Four protons and five neutrons in the 0d5/2 shell with an attraction in J = 3 pairs alone: bounds on the lowest I = 5/2, T = 1/2 level

Four protons and five neutrons occupy one j = 5/2 orbit, a finite basis of 12 states. In MeV,
H = −n₃,
where n_J counts the pairs of angular momentum J = 0, …, 5 (isospin 1 for even J, 0 for odd). The lowest level thus has as many J = 3 pairs as its quantum numbers permit. Bound E, the lowest of the two levels with total spin I = 5/2 and isospin T = 1/2.

After allowing for any numerical error, bounds are rounded outwards (lower ones down, upper ones up). Gaps and percentages come from the printed numbers.

⟨H⟩ depends only on the mean n_J ≥ 0, so minimizing it under any conditions that every state obeys bounds E from below. There are 9·8/2 = 36 pairs, so E ≥ 36·(−1) = −36. Written as a sum over pairs, T² fixes Y = n₀ + n₂ + n₄ at T(T + 1)/2 + 3·9·7/8 = 24. Likewise I² fixes X = 2 n₁ + 6 n₂ + 12 n₃ + 20 n₄ + 30 n₅ at I(I + 1) + 9·7·j(j + 1) = 35/4 + 2205/4 = 560. These sum rules give −12.000, at n₂ = 32/7, n₃ = 12 and n₄ = 136/7.

The square of the rank-k multipole operator (k = 2, …, 5) can't be negative. Recoupled into pairs, it is G_k = 9 + 2 Σ R_k(J) n_J ≥ 0, with R_k(J) = −6(−1)^J{5/2 5/2 J; 5/2 5/2 k} (a 6j symbol). The isovector one (k ≥ 1) is G′_k = 27 + 2 (Σ_(J even) − 3 Σ_(J odd)) R_k(J) n_J ≥ 0. The three holes form pairs too. In a channel of w = 2J + 1 (singlet) or 3(2J + 1) (triplet) states, reordering the operators counts h_J = n_J + w(1 − 2·9/12) ≥ 0 of them, so n₀ ≥ 3/2, n₁ ≥ 3/2, n₂ ≥ 15/2, n₃ ≥ 7/2, n₄ ≥ 27/2 and n₅ ≥ 11/2. The SO(5) quasi-spin Casimir gives n₀ = [(9 − v)(9 − v)/4 + t(t + 1) − 3/4]/6 at seniority v and reduced isospin t. State counting allows (v, t) = (1, 1/2) and (3, 1/2), with n₀ = 8/3 and 3/2, so n₀ ≤ 8/3.

Of these 16 inequalities the minimum violates seven. Each step imposes the violated one that raises the bound most. Only the closest runners-up are named.
1. Imposing n₅ ≥ 11/2 gives E ≥ −6.500, at n₂ = 163/14, n₃ = 13/2, n₄ = 173/14 and n₅ = 11/2. In its place, G′₃ (which was −14) would give −8.321, G₂ (which was −19) would give −8.384 and n₂ ≥ 15/2 would give −9.723.
2. Imposing n₁ ≥ 3/2 gives E ≥ −5.000, at n₁ = 3/2, n₂ = 74/7, n₃ = 5, n₄ = 94/7 and n₅ = 11/2. In its place, n₀ ≥ 3/2 would give no gain, n₄ ≥ 27/2 would give no gain and G₂ (which was −2.5) would give no gain.
3. Imposing n₀ ≥ 3/2 gains nothing, but moves the minimum to n₀ = 3/2, n₁ = 3/2, n₂ = 59/7, n₃ = 5, n₄ = 197/14 and n₅ = 11/2.
Now all 16 hold. The linear program's multipliers give a certificate, in which no term after the first is negative in this sector. Using Σ n_J = 36,
H = −5 + h₅ + h₁ + (Y − 24) ≥ −5.
Leaving out one group at a time, the linear program falls to −6.396 without the hole pairs, and can spare seniority, the G′_k, the even-rank G_k or the odd-rank G_k.

Trial states in this sector bound E from above. The one of seniority 1, with n_J ≈ 2.67, 1.71, 7.62, 4.00, 13.71, 6.29, gives E ≤ −3.999. One of greatest G₂, with n_J ≈ 2.48, 1.93, 8.00, 3.57, 13.52, 6.50, gives E ≤ −3.571. The best I = 5/2, T = 1/2 vector in 9 determinants (7 ms), with n_J ≈ 1.91, 1.54, 7.85, 4.94, 14.25, 5.52, gives E ≤ −4.938. The best vector's excess of 0.062 MeV over −5.000 comes from the certificate's terms (multiplier times value in the unrounded state), led by 1·0.0400 for h₁ (65%) and 1·0.0211 for h₅ (34%). The other 1% is rounding.

For O of the form a†a†a† (T1) or a†a†a (T2), the three-body terms of O†O + OO† ≥ 0 cancel, which leaves 25 matrix conditions on the n_J, of size ≤ 6. Step 3 satisfies them all, so they gain nothing.
conditions | E ≥ | gap | time
sum rules | −12.000 | 753% | <1 ms
linear program | −5.000 | 6.6% | 1 ms
+ T1 | −5.000 | 6.6% | 10 ms
+ T2 | −5.000 | 6.6% | 30 ms
Gaps to the upper bound are shares of the 0.938 MeV of binding below −4.000, the mean energy of all T = 1/2 states. So −5.000 ≤ E ≤ −4.938 MeV.

Nearby spins have these numbers of levels, two lower bounds and upper bound.
I | levels | linear program | + T1, T2 | E ≤
1/2 | 1 | −5.00 | −5.00 | −4.99
3/2 | 1 | −5.00 | −5.00 | −3.79
5/2 | 2 | −5.00 | −5.00 | −4.93
7/2 | 2 | −5.00 | −4.94 | −4.66
9/2 | 1 | −4.84 | −4.71 | −3.91
11/2 | 1 | −4.23 | −4.23 | −4.22
13/2 | 1 | −3.50 | −3.50 | −3.49
The lowest T = 1/2 level lies at or below −4.99. Run on all 7 possible spins, the linear program leaves I ≤ 7/2 for it, the least bound among the rest being −4.84 at I = 9/2. Adding T1 and T2 leaves I = 1/2, 3/2 or 5/2, the least bound among the rest being −4.94 at I = 7/2.